Testing a bound from the variance for a sextic double well

(a) A particle on the line has H = −d²/dx² + V with V = x⁶/2 − 2x² − x/2 (ħ²/2m = 1). E₀ is its lowest energy. The state ψ = φ = e^(−x²) has mean energy η and variance σ². Let C = η − σ²/4, which is Temple's formula with the gap above φ in the harmonic problem whose lowest state is φ. Prove or refute the claim E₀ ≥ C.
(b) A particle on the line has H = −d²/dx² + V with V = 2x⁶ − 2x² − x/2 (ħ²/2m = 1). The state ψ = φ = e^(−3x²/2) has mean energy η and variance σ². Let C = η − σ²/6, which is Temple's formula with the gap above φ in the harmonic problem whose lowest state is φ. The rest is as in (a).

Bounds are rounded outwards (lower ones down, upper ones up), energy variances are rounded up, and in the proof C is rounded towards E₀. Percentages come from the rounded numbers as printed.

(a) For ψ = φ = e^(−x²), (H − 1)ψ = (x⁶/2 − 6x² − x/2 + 1)φ. Averaging over the normalized φ², x is Gaussian with mean 0 and variance 1/4, so ⟨x⟩ = 0, ⟨x²⟩ = 1/4, ⟨x³⟩ = 0, ⟨x⁴⟩ = 3/16, ⟨x⁶⟩ = 15/64, ⟨x⁷⟩ = 0, ⟨x⁸⟩ = 105/256 and ⟨x¹²⟩ = 10395/4096. Then
  (ψ, (H − 1)ψ) = ⟨x⁶/2 − 6x² − x/2 + 1⟩ = 15/128 − 3/2 + 1 = −49/128
  ‖(H − 1)ψ‖² = ⟨x¹²/4 − 6x⁸ − x⁷/2 + x⁶ + 36x⁴ + 6x³ − 47x²/4 − x + 1⟩ = 10395/16384 − 315/128 + 15/64 + 27/4 − 47/16 + 1 = 52763/16384
so η = 1 − 49/128 = 79/128 and σ² = 52763/16384 − (49/128)² < 3.08. Exactly, σ² = 25181/8192, so C = 79/128 − (25181/8192)/4 = −4957/32768 < −0.151. Temple's inequality would need a proof that the rest of the spectrum lies above 79/128 + 4 = 591/128.

For real W(x), integrating ‖ψ′ + Wψ‖² by parts gives H = A†A + U, with A = d/dx + W and U = V + W′ − W². As A†A ≥ 0, E₀ ≥ inf U, and a number lies under U if the difference can be written with no negative term. With W = kx³ + bx² + a, U = (1/2 − k²)x⁶ − 2bkx⁵ − b²x⁴ − 2akx³ + (−2ab + 3k − 2)x² + (2b − 1/2)x − a², and inf U is largest near a = −0.250, b = 0.209 and k = 0.619. For W = 5x³/8 + 3x²/16 − 1/4,
  W′ = 15x²/8 + 3x/8 and W² = 25x⁶/64 + 15x⁵/64 + 9x⁴/256 − 5x³/16 − 3x²/32 + 1/16
  U = 7x⁶/64 − 15x⁵/64 − 9x⁴/256 + 5x³/16 − x²/32 − x/8 − 1/16
  U + 53/512 = (x − 1/2)²[(7/64)(x² − 4x/7 − 6/5)² + (11/280)(x + 7/88)² + 889/140800] + x²/128 ≥ 0
so E₀ ≥ −53/512 > −0.104. That exceeds C, so the claim is true here.

Upper bound. The mean energy of any trial state is at least E₀. Take ψ = φ = e^(−(x − 1/2)²), so that ψ′/φ = 1 − 2x. Averaging over the normalized φ², x is Gaussian with mean 1/2 and variance 1/4, so ⟨x⟩ = 1/2, ⟨x²⟩ = 1/2 and ⟨x⁶⟩ = 19/16. Then
  kinetic = ⟨4x² − 4x + 1⟩ = 2 − 2 + 1 = 1
  potential = ⟨x⁶/2 − 2x² − x/2⟩ = 19/32 − 1 − 1/4 = −21/32
and E₀ ≤ 1 − 21/32 = 11/32 < 0.344.

So −0.104 ≤ E₀ ≤ 0.344, a gap of 22% of the zero-point energy (2.07). Numerically (uncertified) E₀ ≈ −0.0103. On the same scale the lower bound misses it by 4.5%, and the upper by 17%. C ≈ −0.1513 lies below the numerical E₀ by 6.8% of that scale. The next level is near 1.80, against η ≈ 0.617.

(b) For ψ = φ = e^(−3x²/2), (H − 1)ψ = (2x⁶ − 11x² − x/2 + 2)φ. Averaging over the normalized φ², x is Gaussian with mean 0 and variance 1/6, so ⟨x⟩ = 0, ⟨x²⟩ = 1/6, ⟨x³⟩ = 0, ⟨x⁴⟩ = 1/12, ⟨x⁶⟩ = 5/72, ⟨x⁷⟩ = 0, ⟨x⁸⟩ = 35/432 and ⟨x¹²⟩ = 385/1728. Then
  (ψ, (H − 1)ψ) = ⟨2x⁶ − 11x² − x/2 + 2⟩ = 5/36 − 11/6 + 2 = 11/36
  ‖(H − 1)ψ‖² = ⟨4x¹² − 44x⁸ − 2x⁷ + 8x⁶ + 121x⁴ + 11x³ − 175x²/4 − 2x + 4⟩ = 385/432 − 385/108 + 5/9 + 121/12 − 175/24 + 4 = 673/144
so η = 1 + 11/36 = 47/36 and σ² = 673/144 − (11/36)² = 371/81. So C = 47/36 − (371/81)/6 = 527/972 < 0.543. Temple's inequality would need a proof that the rest of the spectrum lies above 47/36 + 6 = 263/36.

With W = kx³ + bx + a, U = (2 − k²)x⁶ − 2bkx⁴ − 2akx³ + (−b² + 3k − 2)x² − (2ab + 1/2)x + b − a², and inf U is largest near a = −0.141, b = 0.718 and k = 1.09. For W = 7x³/6 + 2x/3 − 1/8,
  W′ = 7x²/2 + 2/3 and W² = 49x⁶/36 + 14x⁴/9 − 7x³/24 + 4x²/9 − x/6 + 1/64
  U = 23x⁶/36 − 14x⁴/9 + 7x³/24 + 19x²/18 − x/3 + 125/192
  U − 7/12 = (x − 1)²[(23/36)(x² + x − 1/4)² + (1/24)(x + 2/3)² + 23/8640] + (19/180)(x + 1/4)² ≥ 0
so E₀ ≥ 7/12 > 0.583. That exceeds C, so the claim is true here.

Upper bound. Take ψ = φ = e^(−x²), so that ψ′/φ = −2x. Averaging over the normalized φ², x is Gaussian with mean 0 and variance 1/4, so ⟨x⟩ = 0, ⟨x²⟩ = 1/4 and ⟨x⁶⟩ = 15/64. Then
  kinetic = ⟨4x²⟩ = 1
  potential = ⟨2x⁶ − 2x² − x/2⟩ = 15/32 − 1/2 = −1/32
and E₀ ≤ 1 − 1/32 = 31/32 < 0.969.

So 0.583 ≤ E₀ ≤ 0.969, a gap of 20% of the zero-point energy (1.93). Numerically (uncertified) E₀ ≈ 0.7686. On the same scale the lower bound misses it by 9.6%, and the upper by 10%. C ≈ 0.5422 lies below the numerical E₀ by 12% of that scale. The next level is near 3.90, against η ≈ 1.31.